When does the well e^(−r) + 30e^(−2r) first bind in the s wave? Pointwise and averaged bounds

Take H = −∇² − g v(r) (ħ = 1, mass ½) in the continuum in three dimensions, with v(r) = e^(−r) + 30e^(−2r). Bound states with ℓ = 0 appear at g = g₁, g₂, …. Write the radial function at zero energy as f/r, and bound g₁ by iterating from f₀ = 1. Compare the start 1 − e^(−r), and the case of v multiplied by e^(−r).

Bounds are rounded outwards (lower ones down, upper ones up), and Temple's parameter ρ is rounded down. Errors and gaps come from the printed numbers.

Let h = Gf be the bounded solution of −h″ = v f with h(0) = 0. G has a positive kernel and eigenvalues 1/gⱼ, so g₁ lies between the extremes of f/Gf for any positive f (Collatz–Wielandt). Put fₙ₊₁ = Gfₙ.

v f₀ = e^(−r) + 30e^(−2r)
f₁ = 17/2 − e^(−r) − 15e^(−2r)/2
f₀/f₁ has its minimum 1/(17/2) = 2/17 ≈ 0.11765 at r = ∞, and diverges at r = 0. Indeed f₀ − (2/17)f₁ = z(2 + 15z)/17 ≥ 0, with z = e^(−r).
v f₁ = 17e^(−r)/2 + 254e^(−2r) − 75e^(−3r)/2 − 225e^(−4r)
f₂ = 2581/48 − 17e^(−r)/2 − 127e^(−2r)/2 + 25e^(−3r)/6 + 225e^(−4r)/16
f₁/f₂ has its minimum (17/2)/(2581/48) = 408/2581 ≈ 0.15808 at r = ∞, and has its maximum, from the slopes, 16/(267/4) = 64/267 ≈ 0.23970 at r = 0. Indeed f₁ − (408/2581)f₂ = z(1 − z)(1774 + 14875z + 11475z²)/5162 ≥ 0, with z = e^(−r).
v f₂ = 2581e^(−r)/48 + 12837e^(−2r)/8 − 637e^(−3r)/2 − 11405e^(−4r)/6 + 2225e^(−5r)/16 + 3375e^(−6r)/8
f₃ = 91589/288 − 2581e^(−r)/48 − 12837e^(−2r)/32 + 637e^(−3r)/18 + 11405e^(−4r)/96 − 89e^(−5r)/16 − 375e^(−6r)/32
f₂/f₃ has its minimum (2581/48)/(91589/288) = 15486/91589 ≈ 0.16908 at r = ∞, and has its maximum, from the slopes, (267/4)/(2237/6) = 801/4474 ≈ 0.17903 at r = 0. Then f₄ is found in the same way, but not written out.

G is symmetric, so aᵢ₊ⱼ = ∫₀^∞ v fᵢ fⱼ dr depends only on i + j, and each aₖ/aₖ₊₁ is a Rayleigh quotient above g₁.
a₀ = 1 + 15 = 16
a₁ = 17/2 + 127 − 25/2 − 225/4 = 267/4 = 66.75, a₀/a₁ = 64/267 ≈ 0.2397004
a₂ = 2581/48 + 12837/16 − 637/6 − 11405/24 + 445/16 + 1125/16 = 2237/6 ≈ 372.8333, a₁/a₂ = 801/4474 ≈ 0.1790344
a₃ = 5778821/2688 ≈ 2149.859, a₂/a₃ = 1002176/5778821 ≈ 0.1734222
a₄ = 502456609/40320 ≈ 12461.72, a₃/a₄ ≈ 0.1725170

Temple's inequality needs a number ρ ≤ g₂. Here Tr G = ∫ r v dr = 17/2 = 8.5, so g₁ ≤ a₁/a₂ ≤ 0.1791 gives g₂ ≥ 1/(17/2 − 1/0.1791) ≥ 0.342. With ρ = 0.342, g₁ ≥ (ρaₖ₊₁ − aₖ)/(ρaₖ₊₂ − aₖ₊₁) if the numerator is positive, and k = 0 gives about 6.82850/60.7590. The row for fₙ gives the extremes of fₙ₋₁/fₙ, and then Temple's lower and Rayleigh's upper bound from the unrounded moments up to a₂ₙ, each pair with its relative gap.

iterate | least ratio | greatest | gap/g₁ | Temple | Rayleigh | gap/g₁
f₁ | 0.117 | none | open | 0.112 | 0.1791 | 39%
f₂ | 0.158 | 0.240 | 48% | 0.17159 | 0.17252 | 0.54%
f₃ | 0.1690 | 0.1791 | 5.9% | 0.172288 | 0.1723205 | 0.019%
f₄ | 0.17163 | 0.1735 | 1.1% | 0.17231200 | 0.17231320 | 0.00070%

A validated node count gives 0.172312912 < g₁ < 0.172312913, and g₂ ≈ 0.8850. Measured from the middle of that interval, the last step divided the least ratio's error by 4.9 and Rayleigh's by 26. Knowing g₂ ≥ 0.885 would raise Temple's bound at f₂ to 0.172297, and cut its error from 0.42% to 0.0092%.

Starting instead from f₀ = 1 − e^(−r):
v f₀ = e^(−r) + 29e^(−2r) − 30e^(−3r)
f₁ = 59/12 − e^(−r) − 29e^(−2r)/4 + 10e^(−3r)/3
f₀/f₁ has an interior minimum just above 0.1648 at r ≈ 0.53, and has its maximum 1/(59/12) = 12/59 ≈ 0.20339 at r = ∞.
v f₁ = 59e^(−r)/12 + 293e^(−2r)/2 − 149e^(−3r)/4 − 1285e^(−4r)/6 + 100e^(−5r)
f₂ = 8069/288 − 59e^(−r)/12 − 293e^(−2r)/8 + 149e^(−3r)/36 + 1285e^(−4r)/96 − 4e^(−5r)
f₁/f₂ has an interior minimum just above 0.1706 at r ≈ 0.25, and has its maximum (59/12)/(8069/288) = 1416/8069 ≈ 0.17549 at r = ∞.
a₀ = 1 + 14 − 59/3 + 15/2 = 17/6 ≈ 2.833333
a₁ = 59/12 + 1699/24 − 245/4 − 2123/48 + 377/6 − 50/3 = 787/48 ≈ 16.39583, a₀/a₁ = 136/787 ≈ 0.1728081
a₂ = 68479/720 ≈ 95.10972, a₁/a₂ = 11805/68479 ≈ 0.1723886
So a₁/a₂ gives g₁ ≤ 0.172389, an error of 0.044% instead of 3.9%, and f₁/f₂ lies between 0.1706 and 0.1755, a gap of 2.8% instead of 48%.

For v multiplied by e^(−r), from f₀ = 1:
v f₀ = e^(−2r) + 30e^(−3r)
f₁ = 43/12 − e^(−2r)/4 − 10e^(−3r)/3
f₀/f₁ has its minimum 1/(43/12) = 12/43 ≈ 0.27907 at r = ∞, and diverges at r = 0. Indeed f₀ − (12/43)f₁ = z²(3 + 40z)/43 ≥ 0, with z = e^(−r).
v f₁ = 43e^(−2r)/12 + 215e^(−3r)/2 − e^(−4r)/4 − 65e^(−5r)/6 − 100e^(−6r)
f₂ = 9229/960 − 43e^(−2r)/48 − 215e^(−3r)/18 + e^(−4r)/64 + 13e^(−5r)/30 + 25e^(−6r)/9
f₁/f₂ has its minimum (43/12)/(9229/960) = 3440/9229 ≈ 0.37274 at r = ∞, and has its maximum, from the slopes, (21/2)/(899/48) = 504/899 ≈ 0.56062 at r = 0. Indeed f₁ − (3440/9229)f₂ = z²(1 − z)(27879 + 399599z + 397664z² + 344000z³)/332244 ≥ 0, with z = e^(−r).
a₀ = 1/2 + 10 = 21/2 = 10.5
a₁ = 43/24 + 215/6 − 1/16 − 13/6 − 50/3 = 899/48 ≈ 18.72917, a₀/a₁ = 504/899 ≈ 0.5606229
a₂ = 9229/1920 + 9229/96 − 43/192 − 559/72 − 68797/1152 + 433/3360 + 71/36 + 250/27 = 269711/6048 ≈ 44.59507, a₁/a₂ = 113274/269711 ≈ 0.4199829
a₃ ≈ 109.53248, a₂/a₃ ≈ 0.4071402
a₄ ≈ 270.38280, a₃/a₄ ≈ 0.4051015
Tr G = 43/12 ≈ 3.5833 and g₁ ≤ a₁/a₂ ≤ 0.42 allow ρ = 0.831. Temple's quotient at f₂ is about 46.4264/115.156, so the moments give 0.4031 ≤ g₁ ≤ 0.40511, while f₁/f₂ lies between 0.372 and 0.561. These gaps are 0.50% and 47% of the node count's g₁ ≈ 0.4047.